Critical couplings of the tail 1/r⁴ − 1/r¹² outside a hard core in two dimensions, from Birman–Schwinger traces

In the continuum in two dimensions, H = −∇² − g v(r) (ħ = 1, mass ½), with v(r) = 1/r⁴ − 1/r¹² outside a hard core at r = 1, where the wavefunction vanishes. Bound states with |m| = 1 appear at couplings g₁ < g₂ < …. Bound the first two from the sums Tₙ = Σⱼ gⱼ⁻ⁿ, then repeat for |m| = 2 and for |m| = 3.

Bounds are rounded outwards (lower ones down, upper ones up). Percentages come from the printed numbers.

At zero energy the decaying radial function is f/r, with f″ − f′/r = −g v f and f(∞) = 1. It fits the core when the Jost function D(g) = f(1) vanishes. In f = Σ(−g)ⁿfₙ, with f₀ = 1, the step from v fₙ to fₙ₊₁ turns r^(−p) into r^(2−p)/((p − 2)p). With D = Σ(−g)ⁿdₙ:

v f₀ = 1/r⁴ − 1/r¹²
f₁ = 1/(8r²) − 1/(120r¹⁰)
d₁ = 1/8 − 1/120 = 7/60 ≈ 0.1166667
v f₁ = 1/(8r⁶) − 2/(15r¹⁴) + 1/(120r²²)
f₂ = 1/(192r⁴) − 1/(1260r¹²) + 1/(52800r²⁰)
d₂ = 1/192 − 1/1260 + 1/52800 = 1229/277200 ≈ 0.004433622
d₃ ≈ 0.00008323164, d₄ ≈ 9.305253×10⁻⁷, d₅ ≈ 6.900420×10⁻⁹, d₆ ≈ 3.641681×10⁻¹¹

Decimals are shown rounded, and later steps use unrounded values. D is the determinant Π(1 − g/gⱼ) of a positive kernel, so T₁ = d₁, T₂ = d₁T₁ − 2d₂, and so on by Newton's identities:

T₂ = 49/3600 − 1229/138600 = 263/55440 ≈ 0.004743867
T₃ = 263/475200 − 1229/2376000 + 6821873/27320832000 = 937291/3278499840 ≈ 0.0002858902
T₄ ≈ 0.000033353858 − 0.000021032514 + 9.710358×10⁻⁶ − 3.722101×10⁻⁶ ≈ 0.00001830960
T₅ ≈ 1.189372×10⁻⁶, T₆ ≈ 7.754955×10⁻⁸

Positivity means Tₙ^(−1/n) < g₁ < Tₙ₋₁/Tₙ. By Bonferroni's inequalities, the first zero of D cut off at order n is a lower bound for odd n and an upper one for even n. A validated node count gives 15.314809 < g₁ < 15.314810, and brackets give each printed bound's relative error, from the middle of that interval.

n | Tₙ^(−1/n) | Tₙ₋₁/Tₙ | zero at order n
1 | 8.5 (44%) | none | 8.5 (44%)
2 | 14.51 (5.3%) | 24.6 (61%) | none
3 | 15.17 (0.95%) | 16.6 (8.4%) | 14.1 (7.9%)
4 | 15.287 (0.18%) | 15.62 (2.0%) | 15.53 (1.4%)
5 | 15.3086 (0.041%) | 15.395 (0.52%) | 15.298 (0.11%)
6 | 15.3133 (0.0099%) | 15.337 (0.14%) | 15.31579 (0.0064%)

Four traces also define a 2×2 Ritz problem, (T₁ − gT₂)(T₃ − gT₄) = (T₂ − gT₃)², or g² − 152.1715g + 2116.949 = 0. Its roots G₁ ≈ 15.488 and G₂ ≈ 136.68 give g₁ ≤ 15.49, 1.7 times closer than T₃/T₄, and g₂ ≤ 136.7. Taking G₂⁻⁴ ≈ 2.87×10⁻⁹ out of T₄ raises that trace's bound from 15.28728 to g₁ ≥ 15.28788, which removes 2.2% of its error. Taking G₁⁻² ≈ 0.0041688 out of T₂ gives g₂ ≥ 41.7, which is 22% below the node count's g₂ ≈ 53.231.

For |m| = 2, the divisor is (p − 2)(p + 2):
v f₀ = 1/r⁴ − 1/r¹²
f₁ = 1/(12r²) − 1/(140r¹⁰)
d₁ = 1/12 − 1/140 = 8/105 ≈ 0.07619048
v f₁ = 1/(12r⁶) − 19/(210r¹⁴) + 1/(140r²²)
f₂ = 1/(384r⁴) − 19/(40320r¹²) + 1/(67200r²⁰)
d₂ = 1/384 − 19/40320 + 1/67200 = 433/201600 ≈ 0.002147817
v f₂ = 1/(384r⁸) − 31/(10080r¹⁶) + 7/(14400r²⁴) − 1/(67200r³²)
f₃ = 1/(23040r⁶) − 31/(2540160r¹⁴) + 7/(8236800r²²) − 1/(68544000r³⁰)
d₃ = 1/23040 − 31/2540160 + 7/8236800 − 1/68544000 ≈ 0.00003203408
d₄ ≈ 2.970244×10⁻⁷
T₂ = 64/11025 − 433/100800 = 71/47040 ≈ 0.001509354
T₃ = 71/617400 − 433/2646000 + 1236341/12864852000 = 56983/1200719520 ≈ 0.00004745738
T₄ ≈ 3.615800×10⁻⁶ − 3.241816×10⁻⁶ + 2.440692×10⁻⁶ − 1.188098×10⁻⁶ ≈ 1.626578×10⁻⁶
Then g² − 257.7886g + 6593.361 = 0, so 28.00 ≤ g₁ ≤ 28.80 and, from T₂, 57.4 ≤ g₂ ≤ 229.

For |m| = 3, the divisor is (p − 2)(p + 4):
v f₀ = 1/r⁴ − 1/r¹²
f₁ = 1/(16r²) − 1/(160r¹⁰)
d₁ = 1/16 − 1/160 = 9/160 = 0.05625
v f₁ = 1/(16r⁶) − 11/(160r¹⁴) + 1/(160r²²)
f₂ = 1/(640r⁴) − 11/(34560r¹²) + 1/(83200r²⁰)
d₂ = 1/640 − 11/34560 + 1/83200 = 1411/1123200 ≈ 0.001256232
v f₂ = 1/(640r⁸) − 13/(6912r¹⁶) + 371/(1123200r²⁴) − 1/(83200r³²)
f₃ = 1/(46080r⁶) − 13/(1935360r¹⁴) + 53/(98841600r²²) − 1/(89856000r³⁰)
d₃ = 1/46080 − 13/1935360 + 53/98841600 − 1/89856000 = 26827/1729728000 ≈ 0.00001550937
d₄ ≈ 1.226580×10⁻⁷
T₂ = 81/25600 − 1411/561600 = 1171/1797120 ≈ 0.0006515981
T₃ = 1171/31948800 − 1411/19968000 + 26827/576576000 = 92381/7380172800 ≈ 0.00001251746
T₄ ≈ 7.041070×10⁻⁷ − 8.185585×10⁻⁷ + 8.724023×10⁻⁷ − 4.906322×10⁻⁷ ≈ 2.673186×10⁻⁷
Then g² − 393.2156g + 15975.17 = 0, so 43.98 ≤ g₁ ≤ 46.1 and, from T₃, 76 ≤ g₂ ≤ 348.

In these two cases node counts give g₁ ≈ 28.132 and 44.357, and g₂ ≈ 77.616 and 105.57, so g₂/g₁ goes from 3.48 to 2.76 and 2.38. Bargmann's 1/T₁ now falls short of g₁ by 53% and 60%, and T₂^(−1/2) by 8.5% and 12%. These intervals don't order the second |m| = 1 level and the first |m| = 3 level, which the node count puts at g ≈ 53.231 and 44.357.